Rydberg blockade on a triangular trapezohedron, at detuning Δ = 1

Among 8 atoms, the blockaded pairs are 1–2, 1–6, 1–7, 2–3, 2–8, 3–4, 3–7, 4–5, 4–8, 5–6, 5–7, 6–8. No such pair may be doubly excited. In units of half the Rabi frequency, H = −Σ σˣᵢ − Δk on the allowed configurations, where k counts excited atoms and Δ = 1. Bound the lowest energy E₀.

Bounds, including those on Hψ/ψ, ⟨k⟩ and the cliques' levels, are rounded outwards (lower ones down, upper ones up). Widths come from the printed bounds.

Keeping the blockade only inside the cliques {1,6}, {2,8}, {3,7}, {4,5} enlarges the space, which can only lower the energy. Each clique is then a superatom whose drive grows as √size, with lowest level −(1 + √(1 + 4×2))/2 = −2, so E₀ ≥ −4×2 = −8.

Off-diagonal elements are ≤ 0, so E₀ ≥ min Hψ/ψ for any ψ > 0 (Barta). The N(k) configurations with k excitations leave at most F(k) atoms free to be excited. Take ψ = 1ᵏ. Then Hψ/ψ (last column) is lowest for an excited set that leaves the most free:
k | N | such a set | its free atoms | F | −k − k − F ≥
0 | 1 | {} | {1…8} | 8 | −8
1 | 8 | {1} | {3,4,5,8} | 4 | −6
2 | 16 | {1,3} | {5,8} | 2 | −6
3 | 8 | {1,3,5} | {8} | 1 | −7
4 | 2 | {1,3,5,8} | {} | 0 | −8
So this ψ gives E₀ ≥ −8.00. From above, ψ = 1.6ᵏ weights the rows by N×2.56ᵏ ≈ 1, 20.5, 105, 134, 85.9. The unrounded weights give ⟨k⟩ ≥ 2.818, so E₀ ≤ −(1 + 2/1.6)⟨k⟩ ≤ −6.34.

Now let ψ be any function of k. Barta gives E₀ ≥ −6.64 if every ratio r(k) = ψ(k+1)/ψ(k) has F(k)r(k) ≤ 6.64 − k − k/r(k−1). Rounding each down:
  r(0) = 6.64/8 → 0.83
  r(1) = (6.64 − 1 − 1/0.83)/4 → 1.108
  r(2) = (6.64 − 2 − 2/1.108)/2 → 1.417
  r(3) = (6.64 − 3 − 3/1.417)/1 → 1.522
and finally 6.64 − 4 − 4/1.522 ≈ 0.012 ≥ 0. This is a tridiagonal eigenproblem with squared off-diagonals (k+1)F(k) = 8, 8, 6, 4. Rayleigh's upper bound replaces F(k) by its mean (k+1)N(k+1)/N(k), giving 8, 2²×16/8 ≈ 8.00, 3²×8/16 ≈ 4.50, 4²×2/8 ≈ 4.00.

Barta's and Rayleigh's bounds, each optimized separately, with parameters counted after symmetry and widths relative to the 2.55529 that driving provably gains below −4:
  ψ(k), from the two tridiagonal eigenvalues (4 parameters): [−6.6366, −6.4309], 8.0%
  × a factor per free atom (5 parameters): [−6.55530, −6.55529], <0.001%
  eigenvector (all 35 configurations): [−6.55530, −6.55529]

Elsewhere ψ(k) gives [−1.67, −1.66] at Δ = −4, [−4.54, −4.39] at Δ = 0, [−9.70, −9.57] at Δ = 2 and [−80.20, −80.19] at Δ = 20. For large Δ the ends approach −4Δ − 4/Δ and −4Δ − 4.00/Δ.